Bound states of a waveguide junction with four leads

· · · · ↑ · · ·
· · · A B · · ↑
· · · · C · D E
· · · F G H I ·
· · J K L · · ·
· M N O P Q · ·
← R S · · · · ·
· ↓ · · · · · ·

A to S are unit squares. Each arrow continues its row or column to infinity. With hard walls, bound the eigenvalues λₙ of −∇² below the continuum.

Bounds are rounded outwards (lower ones down, upper ones up). Gaps and binding energies come from the printed numbers.

The leads are 1 wide, so the continuum's edge is π² = 9.869604. Cutting off the leads and separating these pieces, with Neumann conditions on all sides that aren't entirely wall, can only lower any level that lies below the edge:

piece | size | hard on | levels/π²
AB | 2×1 | left, right | (1/2)² + 0 = 1/4; too high: 1 + 0 = 1
C | 1×1 | left, right | too high: 1 + 0 = 1
DI | 1×2 | bottom, top | 0 + (1/2)² = 1/4; too high: 0 + 1 = 1
E | 1×1 | right, bottom | (1/2)² + (1/2)² = 1/2; too high: (1/2)² + (3/2)² = 5/2
FKO, JNS | 1×3 | bottom, top | 0 + (1/3)² = 1/9; 0 + (2/3)² = 4/9; too high: 0 + 1 = 1
GLP | 1×3 | bottom | 0 + (1/6)² = 1/36; 0 + (1/2)² = 1/4; 0 + (5/6)² = 25/36; too high: 1 + (1/6)² = 37/36
H | 1×1 | bottom, top | too high: 0 + 1 = 1
MR | 1×2 | top | 0 + (1/4)² = 1/16; 0 + (3/4)² = 9/16; too high: 1 + (1/4)² = 17/16
Q | 1×1 | right, bottom, top | too high: (1/2)² + 1 = 5/4

With twelve values below 1, at most twelve levels lie there. Hard walls around FGKLOP (2×3, with 13/36 and 25/36) and MNRS (2×2, with 1/2) prove at least three.

Cut each lead off. A hard wall at the cut raises the levels. A Robin wall with the coefficient κ = √(t − ε), where t is that lead's threshold, can only lower any level that lies below the energy ε. With ε at the edge, finite elements (Lehmann–Goerisch from below, Ritz from above) bracket the count:

lead kept, in widths | Robin levels ≥ | hard levels ≤ | count | time
0 | 2.331, 2.677, 4.619, 5.924, 7.106, 7.156, 7.532, 8.698, 9.920 | 2.511, 4.079, 5.449, 6.696, 8.333, 8.758, 9.592, 10.66 | 7 to 8 | 0.9 s
1/2 | 2.502, 3.808, 5.170, 6.399, 7.771, 7.938, 8.065, 8.985, 9.967 | 2.504, 3.872, 5.246, 6.497, 8.067, 8.309, 8.493, 9.548, 10.74 | 8 | 0.9 s
3/2 | 2.503, 3.841, 5.208, 6.447, 7.911, 8.100, 8.215, 9.099, 9.937 | 2.504, 3.842, 5.210, 6.451, 7.931, 8.128, 8.247, 9.178, 10.24 | 8 | 0.9 s

Putting ε at each level gives the lower bounds below, and trial tails that decay at the rate κ give the upper ones. Binding is the edge minus the upper bound.

n | κ | lower | upper | binding/edge | gap/binding
1 | 2.713 | 2.50322 | 2.50324 | 74.6% | 0.00027%
2 | 2.454 | 3.84146 | 3.84152 | 61.1% | 0.0010%
3 | 2.158 | 5.20922 | 5.20931 | 47.2% | 0.0019%
4 | 1.849 | 6.44876 | 6.44886 | 34.7% | 0.0029%
5 | 1.395 | 7.92087 | 7.92113 | 19.7% | 0.013%
6 | 1.324 | 8.11411 | 8.11448 | 17.8% | 0.021%
7 | 1.28 | 8.23029 | 8.23072 | 16.6% | 0.026%
8 | 0.8578 | 9.13326 | 9.13358 | 7.46% | 0.043%

So exactly eight levels lie below the edge. The maps give the trial probabilities in percent (uncertified), with the sign of ψ, or ± where both signs matter.

n = 1, with under 1% in the leads:
 ·  · <1 <1  ·  ·  ·
 ·  ·  · <1  · <1 <1
 ·  ·  5  6 <1 <1  ·
 ·  6 32 15  ·  ·  ·
 1  9 17  7 <1  ·  ·
 1  1  ·  ·  ·  ·  ·

n = 2, with 2% in the leads:
  ·   ·  <1  <1   ·   ·   ·
  ·   ·   ·  <1   ·  <1  <1
  ·   ·  −3  −6  <1  <1   ·
  ·  +2  −4  −6   ·   ·   ·
+14 +26  ±2  −1  <1   ·   ·
+20 +14   ·   ·   ·   ·   ·

n = 3, with 2% in the leads:
  ·   ·  <1  <1   ·   ·   ·
  ·   ·   ·  +2   ·  <1  <1
  ·   ·  +9 +26  +2  <1   ·
  ·  −5  ±7  +7   ·   ·   ·
 +4  ±5 −12  −2  <1   ·   ·
+13  +4   ·   ·   ·   ·   ·

n = 4, with 2% in the leads:
  ·   ·  <1  <1   ·   ·   ·
  ·   ·   ·  −1   ·  <1  <1
  ·   ·  −4  −8  −1  <1   ·
  · −10  ±6 +12   ·   ·   ·
 ±1 −10  ±7 +26  +2   ·   ·
 +9  +1   ·   ·   ·   ·   ·

n = 5, with 8% in the leads:
  ·   ·  +5 +27   ·   ·   ·
  ·   ·   ·  +9   ·  +3  +1
  ·   ·  −3  +7  +3  +3   ·
  ·  −1 −10  ±1   ·   ·   ·
 <1  +4  +2  +6  +1   ·   ·
 −5  ±1   ·   ·   ·   ·   ·

n = 6, with 10% in the leads (rounding makes the sum 99%):
  ·   ·  +6 +28   ·   ·   ·
  ·   ·   ·  +3   · −15 −10
  ·   ·  <1  −2  −4 −11   ·
  ·  <1  +3  −1   ·   ·   ·
 <1  −2  <1  −1  <1   ·   ·
 +3  <1   ·   ·   ·   ·   ·

n = 7, with 11% in the leads (rounding makes the sum 101%):
  ·   ·  +1  +7   ·   ·   ·
  ·   ·   ·  ±1   · +19 +14
  ·   ·  ±1  −3  ±1 +11   ·
  ·  +2  +7  −2   ·   ·   ·
 ±1  −6  ±1  −3  <1   ·   ·
 +9  ±1   ·   ·   ·   ·   ·

n = 8, with 17% in the leads:
  ·   ·  −1  −2   ·   ·   ·
  ·   ·   ·  +4   ·  −1  −3
  ·   ·  −4 +16  +7  <1   ·
  ·  +1  ±7  −4   ·   ·   ·
 −4  ±6  +8  +1  <1   ·   ·
+11  −3   ·   ·   ·   ·   ·